Cutting a C₉H₇ radical with one square and one hexagon into fragments: lower bounds in the Hubbard model

The molecule is C₉H₇, with the SMILES [CH2]c1cccc2c1C=C2. Its nine carbons, numbered in that order, have one π orbital each, and the 10 bonds are 1–2–…–9, 2–7 and 6–9. The Hamiltonian is H = −t Σ hᵢⱼ + U Σ nᵢ↑nᵢ↓, where hᵢⱼ = Σσ (c†ᵢσ cⱼσ + h.c.) hops along a bond. Here t = 1 and U = 12, so energies are in units of t.

We bound E₀, the lowest energy of this finite lattice model with nine π electrons, using interacting pieces of at most six atoms.

Bounds are rounded outwards (lower ones down, upper ones up, after a tiny safety margin that can shift even round values). Gaps and percentages come from the printed numbers.

From above, the best determinant found gives −1.646 and a Lanczos vector of spin 1/2 over 15,876 determinants gives E₀ ≤ −2.156, with a hopping energy of −4.16. For a lower bound, put xᵢ = nᵢ − 1 and qᵢ = xᵢ²/2. Since Σxᵢ = 0, the on-site terms equal 12Σqᵢ. If H is cut into pieces, E₀ is at least the sum of their lowest eigenvalues, each taken over all electron numbers N and spins S (Anderson's bound).

Start with the stars (an atom and its neighbours). A piece that lies inside a larger one is dropped. Each term is shared equally among those of the eight pieces that contain it. Like pieces share a row.

piece | how many | N, S | energy ≥
−h₁₂ − (1/2)(h₂₃ + h₂₇) + 12q₁ + 4(q₂ + q₃) + 3q₇ | 1 | 4, 1 | −0.66412
−(1/2)(h₂₃ + h₃₄) + 4(q₂ + q₃ + q₄) | 2 | 3, 1/2 | −0.35386
−(1/2)(h₂₇ + h₆₇ + h₇₈) + 4(q₂ + q₈) + 3(q₆ + q₇) | 2 | 4, 1 | −0.55160
−(1/2)(h₄₅ + h₅₆) + 4(q₄ + q₅) + 3q₆ | 3 | 3, 1/2 | −0.37727

So E₀ ≥ −0.66412 − 2×0.35386 − 2×0.55160 − 3×0.37727 = −3.60685. The pieces' ground states disagree: ⟨h₂₃⟩ is 0.46 in {1, 2, 3, 7} but 0.67 in {2, 3, 4} (the trial state has 0.38), and ⟨q₇⟩ is 0.018 in {1, 2, 3, 7} but 0.066 in {2, 6, 7, 8} (the trial state has 0.022). Moving a little of a term to the piece where it contributes the higher energy raises the sum.

The next table tunes the shares, then adds a free-electron piece that spans the whole graph (its minimum is −Σ|one-electron levels|), and then lets overlapping pieces trade terms Sᵢ·Sⱼ, xᵢxⱼ and longer hops that cancel in the sum. A linking piece is a bond that those rings miss, with its neighbours if that makes at most six.

pieces | how many | atoms in each | equal | tuned | free piece | trades | gap/hopping energy | seconds
bonds | 10 | 2 | −6.752 | −6.601 | −6.388 | −6.388 | 102% | 2.0
stars | 8 | 3–4 | −3.607 | −2.649 | −2.649 | −2.601 | 11% | 3.6
connected triples | 14 | 3 | −4.057 | −3.223 | −3.223 | −3.192 | 25% | 7.9
squares and hexagons with linking pieces | 3 | 4–6 | −2.885 | −2.674 | −2.674 | −2.639 | 12% | 7.1
connected sets of four | 19 | 4 | −3.901 | −2.493 | −2.493 | −2.396 | 5.8% | 22
bonds with all their neighbours | 6 | 4–6 | −3.242 | −2.290 | −2.290 | −2.270 | 2.7% | 27

For the bonds with all their neighbours, the three steps remove 88%, 0% and 2% of the equal shares' gap. The stars end above the squares and hexagons with linking pieces, although the latter have up to six atoms.

Here is a whole certificate on the bonds with all their neighbours, with the shares from the column “tuned” rounded. One piece is left with no terms. A piece's slack is its mean in the trial state less its bound.

piece | copies | N, S | energy ≥ | slack
−h₁₂ − 0.95h₂₃ − 0.55h₂₇ − 0.4h₃₄ + 11.9q₁ + 12.05q₂ + 10.2q₃ + 0.25q₄ − 0.05q₇ | 1 | 5, 1/2 | −0.668 | 0.041
0.1q₁ + 0.05(q₂ + q₇) | 1 | 3, 1/2 or 3, 3/2 | −0.001 | 0.004
−0.05(h₂₃ + h₄₅) − 0.1h₃₄ + 1.05q₃ + 1.5q₄ + 0.05q₅ | 1 | 4, 0 | −0.048 | 0.007
−0.45h₂₇ − 0.55h₅₆ − (h₆₇ + h₆₉ + h₇₈ + h₈₉) − 0.1q₂ + 0.4q₅ + 12.1q₆ + 12(q₇ + q₈ + q₉) | 1 | 5, 1/2 or 7, 1/2 | −1.098 | 0.045
−0.5h₃₄ − 0.95h₄₅ − 0.45h₅₆ + 0.75q₃ + 10.25q₄ + 11.55q₅ − 0.1q₆ | 1 | 4, 0 | −0.488 | 0.050

So E₀ ≥ −0.668 − 0.001 − 0.048 − 1.098 − 0.488 = −2.303. The slacks add up to 0.147, which is this certificate's gap, and 34% of that lies in the piece on {3, 4, 5, 6}. The best entry in the table of all the cuts gives −2.270 ≤ E₀ ≤ −2.156.